Bounds on the magnetization curve of the spin-1 Heisenberg antiferromagnet on the frustrated bilayer triangular lattice, J = (1/8, 1, 1/8)

Spins 1 sit on the infinite frustrated bilayer triangular lattice. Its 2D cell has two sites (A1, A2), and A1(1,0) is A1 shifted by (1,0) cells. Each cell's 13 bonds form three symmetry classes:
class 1, J₁ = 1/8: A1–A1(1,0), A1–A1(0,1), A1–A1(1,−1), A2–A2(1,0), A2–A2(0,1), A2–A2(1,−1) (in a layer, making separate nets)
class 2, J₂ = 1: A1–A2 (rungs, making dimers)
class 3, J₃ = 1/8: A1–A2(1,0), A1–A2(−1,0), A1–A2(0,1), A1–A2(0,−1), A1–A2(1,−1), A1–A2(−1,1) (diagonals between the layers, making a connected net)
H = Σ J Sᵢ·Sⱼ − h Σ Sᶻᵢ counts each bond once, with ħ = 1. Bound the ground-state energy per site e at every h ≥ 0, and the field h* at which all spins become polarized.

Decimal bounds and ranges are rounded outwards (lower ends down, upper ends up). Nonzero gaps come from the rounded bounds.

Let c₁, c₂, c₃ be the mean of ⟨S·S⟩ over each class, and m that of ⟨Sᶻ⟩. Then e = (3/8)c₁ + (1/2)c₂ + (3/8)c₃ − hm. A piece with total spin T has Tᶻ ≤ T, so any rising line under its levels, plotted against T, is an operator inequality in Tᶻ. Averaged over the piece's symmetry copies, it holds for these means in any state. S₁, S₂, … are a piece's spins as listed, and a sum of spins shares its letter with its quantum number.

The bond A1–A1(1,0) has levels −2, −1, 1 at T = 0, 1, 2, so c₁ ≥ max[−2, 2m − 2, 4m − 3].
The bond A1–A2 likewise gives c₂ ≥ max[−2, 2m − 2, 4m − 3].
The bond A1–A2(1,0) likewise gives c₃ ≥ max[−2, 2m − 2, 4m − 3].
(a) On the 6-site simplex {A1, A2, A1(1,0), A1(0,1), A2(1,0), A2(0,1)}, T = S₁+…+S₆ gives (the sum of all pairs' products among S₁, S₂, S₃, S₄, S₅, S₆) = (1/2)T(T+1) − 6. Its lowest level for each T is −6, −5, −3, 0, 4, 9, 15 at T = 0, 1, 2, 3, 4, 5, 6, and Tᶻ averages to 6m. So
  6c₁ + 3c₂ + 6c₃ ≥ max[−6, 6m − 6, 12m − 7, 18m − 9, 24m − 12, 30m − 16, 36m − 21].

Minimizing e under these, with c₁ ≤ 1, c₂ ≤ 1, c₃ ≤ 1 and |m| ≤ 1, gives a broken line:
h | optimal c₁, c₂, c₃ | optimal m | e ≥
0 to 1 | 1, −2, −1 | 0 | −1
1 to 11/8 | 1, −5/3, −1 | 1/6 | −5/6 − (1/6)h
11/8 to 7/4 | 1, −4/3, −5/6 | 1/3 | −29/48 − (1/3)h
7/4 to 11/4 | 1, −1, −1/2 | 1/2 | −5/16 − (1/2)h
11/4 to 25/8 | 1, −1/3, −1/6 | 2/3 | 7/48 − (2/3)h
25/8 to 7/2 | 1, 1/3, 1/3 | 5/6 | 2/3 − (5/6)h
above 7/2 | 1, 1, 1 | 1 | 5/4 − h
As e is concave in h, and its slope is at least −1, only the corners need proof, each by a positive combination of the inequalities. For example:
  h = 0: e = (5/16)c₂ + (3/16)(2c₁ + c₂ + 2c₃) ≥ −5/8 − 3/8 = −1
  h = 7/4: e = (5/16)(c₂ − 2m) + (3/16)(2c₁ + c₂ + 2c₃ − 6m) ≥ −5/8 − 9/16 = −19/16
  h = 7/2: e = (5/16)(c₂ − 4m) + (3/16)(2c₁ + c₂ + 2c₃ − 12m) ≥ −15/16 − 21/16 = −9/4

Trial states give upper bounds. In the cone state the spins have azimuth 0° at A1, 180° at A2 in every cell, and one polar angle θ. So e ≤ −(1/2) sin²θ + (5/4) cos²θ − h cos θ, which is least at cos θ = (2/7)h, up to 1.
State 1 has each class-2 bond at its lowest level with T = Tᶻ = 0: c₁ = 0, c₂ = −2, c₃ = 0 and m = 0, so e ≤ −1.
State 2 has each class-2 bond at its lowest level with T = Tᶻ = 1: c₁ = 1/4, c₂ = −1, c₃ = 1/4 and m = 1/2, so e ≤ −5/16 − (1/2)h.
State 3 has all spins up: c₁ = 1, c₂ = 1, c₃ = 1 and m = 1, so e ≤ 5/4 − h.

The pieces are added one at a time below. Gaps are relative to 1.000, the size of the trial energy at h = 0. The last column is what the inequalities allow once e is at most the trial energy, before that is rounded.
h | e ≥ from bonds | with (a) | e ≤ | gap | m over its saturated value
0 | −2.500 | −1.000 | −1.000 (state 1) | 0% | ≤ 0.00
0.5 | −2.500 | −1.000 | −1.000 (state 1) | 0% | ≤ 0.00
1 | −2.500 | −1.000 | −1.000 (state 1) | 0% | ≤ 0.17
1.5 | −2.500 | −1.105 | −1.062 (state 2) | 4.3% | 0.12 to 0.50
2 | −2.500 | −1.313 | −1.312 (state 2) | 0% (both are −21/16) | 1/2
2.5 | −2.500 | −1.563 | −1.562 (state 2) | 0% (both are −25/16) | 1/2
3 | −2.750 | −1.855 | −1.812 (state 2) | 4.3% | 0.50 to 0.88

For 0 < h < 1 the lower bound meets state 1, which proves a magnetization plateau at m = 0. For 7/4 < h < 11/4 the lower bound meets state 2, which proves a magnetization plateau at m = 1/2, or 1/2 of saturation. Above h = 7/2 the lower bound equals the polarized state's energy, so h* ≤ 7/2 = 3.5. The cone is lower than that state up to h = 7/2. So h* = 7/2 exactly.